An acceptor in a spherical valence band in an exchange field

The Luttinger parameters are γ₁ = 1 and γ₂ = γ₃ = 0.1. With spin-3/2 matrices J, in effective atomic units, H = 0.625p² − 0.1(p·J)² − 0.2J_z − 1/r. Enclose E, the lowest level with F_z = L_z + J_z = 3/2 and even parity, in the 3D continuum.

Bounds are rounded outwards (lower ones down, upper ones up), and each ε up to which W ≥ 0 is proved is rounded down. Gaps and percentages come from the printed numbers.

The bands' inverse masses are 0.8 and 1.2. At p = 0 the states J_z = 3/2, 1/2, −1/2, −3/2 have energies −0.3, −0.1, 0.1 and 0.3, so the lowest edge is E₀ = −0.3. The kinetic energy is ½p·Gp for a 12×12 matrix G, whose symmetric choice has eigenvalues 0.6 (×4), 1.1 (×6) and 1.5 (×2). The momenta commute, so 0.2iε_abc J_c can be added to G_ab for free, which makes them 0.8 (×10) and 2 (×2).

The kinetic energy is at least 0.4p², and the sector's lowest Coulomb level has n = 1, so E ≥ −1/(2·0.8·1²) − 0.3 ≥ −0.9250. From above, the trial function e^(−λr) with nℓ, m, spin = 1s, 0, 3/2 has ⟨H⟩ = 0.5λ² − λ − 0.3, and λ = 1 gives E ≤ −0.8.

To prove E ≥ ε, show that H − ε has no negative eigenvalue. For a share t of the kinetic energy, write H − ε = [t(p² + λ²)/2 − 1/r] + W. The bracket is diagonal in the Sturmians, which are Coulomb functions with the common exponent λ and ⟨1/r⟩ = 1. Its entries are tλn − 1, with n = radial nodes + ℓ + 1, so only the first few are negative. W is a sum of squares ‖Xψ‖². Projecting each Xψ on a few Sturmians can only lower it, and leaves a finite matrix (Bazley–Fox).

Take t = 0.79, λ = 1.2 and ε = −0.8689, so that W = ½p·(G − 0.79)p + diag(0.0001, 0.2001, 0.4001, 0.6001). Drop the last term, which is positive. Let c₁ to c₁₀ be ψ's coefficients on (nℓ, m, spin) = (1s, 0, 3/2), (2s, 0, 3/2), (3s, 0, 3/2), (3d, 2, −1/2), (3d, 1, 1/2), (3d, 0, 3/2), (4s, 0, 3/2), (4d, 2, −1/2), (4d, 1, 1/2), (4d, 0, 3/2). The bracket is nonnegative on all others, and on these it gives
  −0.052c₁² + 0.896c₂² + 1.844c₃² + 1.844c₄² + 1.844c₅² + 1.844c₆² + 2.792c₇² + 2.792c₈² + 2.792c₉² + 2.792c₁₀².
Projected on n ≤ 3, the term in p·(G − t)p adds
  0.1134(c₁ + (√2/3)c₂ − (√3/3)c₃ + (40√3/63)c₄ − (40√3/63)c₅ + (20√6/63)c₆ − (1/3)c₇ + (20√2/63)c₈ − (20√2/63)c₉ + (20/63)c₁₀)²
  + 0.1260(c₂ − (√2/2)c₇ + (20/21)c₈ − (20/21)c₉ + (10√2/21)c₁₀)²
  + 0.01406(c₄ − (20/41)c₅ + (10√2/41)c₆ + (√6/6)c₈ − (10√6/123)c₉ + (10√3/123)c₁₀)²
  + 0.01071(c₅ − (10√2/61)c₆ + (√6/6)c₉ − (10√3/183)c₁₀)²
  + 0.008380(c₆ + (√6/6)c₁₀)²
  + 0.01171(c₈ − (20/41)c₉ + (10√2/41)c₁₀)²
  + 0.008927(c₉ − (10√2/61)c₁₀)²
  + 0.006984(c₁₀)².
The sum has the diagonal 0.0614, 1.05, 1.88, 2.00, 2.00, 1.92, 2.87, 2.94, 2.94, 2.87. Eliminating c₁₀ down to c₁ gives the pivots 2.87, 2.94, 2.93, 2.86, 1.92, 1.99, 1.98, 1.88, 1.02, 0.039. With no negative pivots, E ≥ −0.8689.

Now every square is projected on n ≤ N + 1 and ℓ ≤ max ℓ + 1. The upper bound is Rayleigh–Ritz's on n ≤ N, with its own λ, and both are checked in interval arithmetic.
N | max ℓ | functions | λ | t | lower | upper | gap/binding | seconds, given λ
1 | 0 | 1 | 1.1 | 0.79 | −0.844 | −0.800 | 0.085 | 0.1
2 | 1 | 2 | 1.1 | 0.79 | −0.826 | −0.800 | 0.050 | 0.1
3 | 2 | 6 | 1.1 | 0.79 | −0.8207 | −0.8143 | 0.012 | 0.1
5 | 4 | 18 | 1.1 | 0.79 | −0.8175 | −0.81549 | 0.0039 | 0.1
7 | 5 | 34 | 1.1 | 0.79 | −0.81656 | −0.815719 | 0.0016 | 0.1
10 | 6 | 74 | 1.1 | 0.79 | −0.81610 | −0.815752 | 6.7e-4 | 0.2
14 | 7 | 122 | 1.1 | 0.79 | −0.81591 | −0.815762 | 2.9e-4 | 0.2
20 | 8 | 242 | 1.1 | 0.79 | −0.815819 | −0.815764 | 1.1e-4 | 0.3
28 | 10 | 442 | 1.1 | 0.79 | −0.815786 | −0.815764 | 4.3e-5 | 0.7
36 | 12 | 698 | 1.1 | 0.79 | −0.815776 | −0.815764 | 2.3e-5 | 2
The binding energy obeys 0.515764 ≤ E₀ − E ≤ 0.515776, and relative gaps use its lower end. The earlier lower bounds fall short of the best upper one by 21% (heaviest mass) and 10% (the worked projection).

Keeping only the lowest angular momenta, at N = 20 and the same λ, with t searched afresh:
max ℓ | its weight in ψ at N = 36 (uncertified) | lower | upper
0 | 0.9887 | −0.8197 | −0.799
2 | 0.0112 | −0.815820 | −0.815762
4 | 1.3e-6 | −0.815819 | −0.815764
6 | 1.8e-11 | −0.815819 | −0.815764

At N = 20 and λ = 1.1, a small t leaves more Sturmians with tλn < 1, and a large t makes W ≥ 0 fail sooner:
t | 1/(tλ) | W ≥ 0 is proved up to ε = | lower
0.08 | 11.4 | −0.3484 | −0.827
0.2 | 4.55 | −0.4210 | −0.8171
0.4 | 2.27 | −0.5420 | −0.81617
0.79 | 1.15 | −0.7780 | −0.815819

The best Ritz function's moments (uncertified), with the first trial's in brackets, are ⟨1/r⟩ ≈ 1.04 (1.00), ⟨r⟩ ≈ 1.45 (1.50), ⟨p²⟩ ≈ 1.10 (1.00), ⟨J_z⟩ ≈ 1.49 (1.50) and ⟨J_z²⟩ ≈ 2.23 (2.25).

Other levels, bounded the same way:
sector | level | lower | upper | level − E ≥ | ≤
F_z = 1/2, even | 1 | −0.61876 | −0.61869 | 0.19700 | 0.19709
F_z = 3/2, odd | 1 | −0.43968 | −0.43967 | 0.37608 | 0.37611
F_z = 1/2, odd | 1 | −0.42368 | −0.42366 | 0.39208 | 0.39212

The sector's lowest level of H + gJ_z is concave in g, and its slope is the mean ⟨J_z⟩. So the chords between lower bounds at ±g and E ≤ −0.815764 enclose that mean.
g | lower at g | lower at −g | mean ≥ | ≤
0.06 | −0.726480 | −0.905169 | 1.4880 | 1.4901
0.006 | −0.806841 | −0.824711 | 1.4871 | 1.4912
0.0006 | −0.814882 | −0.816669 | 1.470 | 1.509